Critical couplings of the well e^(−r)/(1 + r), from Birman–Schwinger traces

In the continuum in three dimensions, H = −∇² − g v(r) (ħ = 1, mass ½), with v(r) = e^(−r)/(1 + r). Bound states with ℓ = 0 appear at couplings g₁ < g₂ < …. Bound the first two from the sums Tₙ = Σⱼ gⱼ⁻ⁿ, then repeat for ℓ = 1 and for ℓ = 2.

Bounds are rounded outwards (lower ones down, upper ones up). Percentages come from the printed numbers.

At zero energy the radial function is f, with f″ + 2f′/r = −g v f and f(0) = 1. It decays when the Jost function D(g) = f(∞) vanishes. Expanding f = Σ(−g)ⁿfₙ gives f₀ = 1 and fₙ₊₁(r) = ∫₀^r s v(s) [1 − s/r] fₙ(s) ds, and these nested integrals were enclosed with piecewise Taylor polynomials in 0.3 s. With D = Σ(−g)ⁿdₙ:

d₁ = ∫ r v dr ≈ 0.4036526
d₂ ≈ 0.04232402, d₃ ≈ 0.001993940, d₄ ≈ 0.00005309188, d₅ ≈ 9.070584×10⁻⁷, d₆ ≈ 1.077841×10⁻⁸

Decimals are shown rounded, and later steps use unrounded values. D is the determinant Π(1 − g/gⱼ) of a positive kernel, so T₁ = d₁, T₂ = d₁T₁ − 2d₂, and so on by Newton's identities:

T₂ ≈ 0.16293545 − 0.08464804 ≈ 0.07828741
T₃ ≈ 0.03160092 − 0.01708420 + 0.005981819 ≈ 0.02049854
T₄ ≈ 0.008274288 − 0.003313438 + 0.0008048590 − 0.0002123675 ≈ 0.005553342
T₅ ≈ 0.001513246, T₆ ≈ 0.0004128037

Positivity means Tₙ^(−1/n) < g₁ < Tₙ₋₁/Tₙ. By Bonferroni's inequalities, the first zero of D cut off at order n is a lower bound for odd n and an upper one for even n. A validated node count gives 3.66477804 < g₁ < 3.66477805, and brackets give each printed bound's relative error, from the middle of that interval.

n | Tₙ^(−1/n) | Tₙ₋₁/Tₙ | zero at order n
1 | 2.47 (33%) | none | 2.47 (33%)
2 | 3.573 (2.5%) | 5.16 (41%) | none
3 | 3.653 (0.32%) | 3.82 (4.2%) | 3.613 (1.4%)
4 | 3.6632 (0.043%) | 3.692 (0.74%) | 3.6683 (0.096%)
5 | 3.66452 (0.0070%) | 3.6699 (0.14%) | 3.66462 (0.0043%)
6 | 3.664736 (0.0011%) | 3.66578 (0.027%) | 3.6647831 (0.00014%)

Four traces also define a 2×2 Ritz problem, (T₁ − gT₂)(T₃ − gT₄) = (T₂ − gT₃)², or g² − 43.71898g + 147.2785 = 0. Its roots G₁ ≈ 3.6782 and G₂ ≈ 40.041 give g₁ ≤ 3.679, 1.9 times closer than T₃/T₄, and g₂ ≤ 40.1. Taking G₂⁻⁴ ≈ 3.89×10⁻⁷ out of T₄ raises that trace's bound from 3.663206 to g₁ ≥ 3.663270, which removes 4.1% of its error. Taking G₁⁻² ≈ 0.073914 out of T₂ gives g₂ ≥ 15.1, which is 17% below the node count's g₂ ≈ 18.144.

For ℓ = 1, the kernel is [1 − (s/r)³]/3:
d₁ = ∫ r v dr/3 ≈ 0.1345509
d₂ ≈ 0.007108292, d₃ ≈ 0.0002047768, d₄ ≈ 3.729687×10⁻⁶
T₂ ≈ 0.0181039391 − 0.0142165836 ≈ 0.003887356
T₃ ≈ 0.0005230471 − 0.0009564269 + 0.0006143304 ≈ 0.0001809506
T₄ ≈ 0.000024347057 − 0.000027632457 + 0.000027552897 − 0.000014918746 ≈ 9.348751×10⁻⁶
Then g² − 154.0685g + 2566.270 = 0, so 18.08 ≤ g₁ ≤ 19.00 and, from T₃, 30.5 ≤ g₂ ≤ 135.1.

For ℓ = 2, the kernel is [1 − (s/r)⁵]/5:
d₁ = ∫ r v dr/5 ≈ 0.08073053
d₂ ≈ 0.002819318, d₃ ≈ 0.00005759546, d₄ ≈ 7.838687×10⁻⁷
T₂ ≈ 0.00651741808 − 0.00563863675 ≈ 0.0008787813
T₃ ≈ 0.00007094448 − 0.00022760506 + 0.00017278638 ≈ 0.00001612580
T₄ ≈ 1.3018446×10⁻⁶ − 2.4775643×10⁻⁶ + 4.6497120×10⁻⁶ − 3.1354747×10⁻⁶ ≈ 3.385176×10⁻⁷
Then g² − 351.4199g + 14144.45 = 0, so 41.4 ≤ g₁ ≤ 46.4 and, from T₃, 54.7 ≤ g₂ ≤ 306.

In these two cases node counts give g₁ ≈ 18.265 and 42.708, and g₂ ≈ 41.764 and 75.229, so g₂/g₁ goes from 4.95 to 2.29 and 1.76. Bargmann's 1/T₁ now falls short of g₁ by 59% and 71%, and T₂^(−1/2) by 12% and 21%. Since 40.1 < 41.4, the second ℓ = 0 level binds before the first ℓ = 2 level.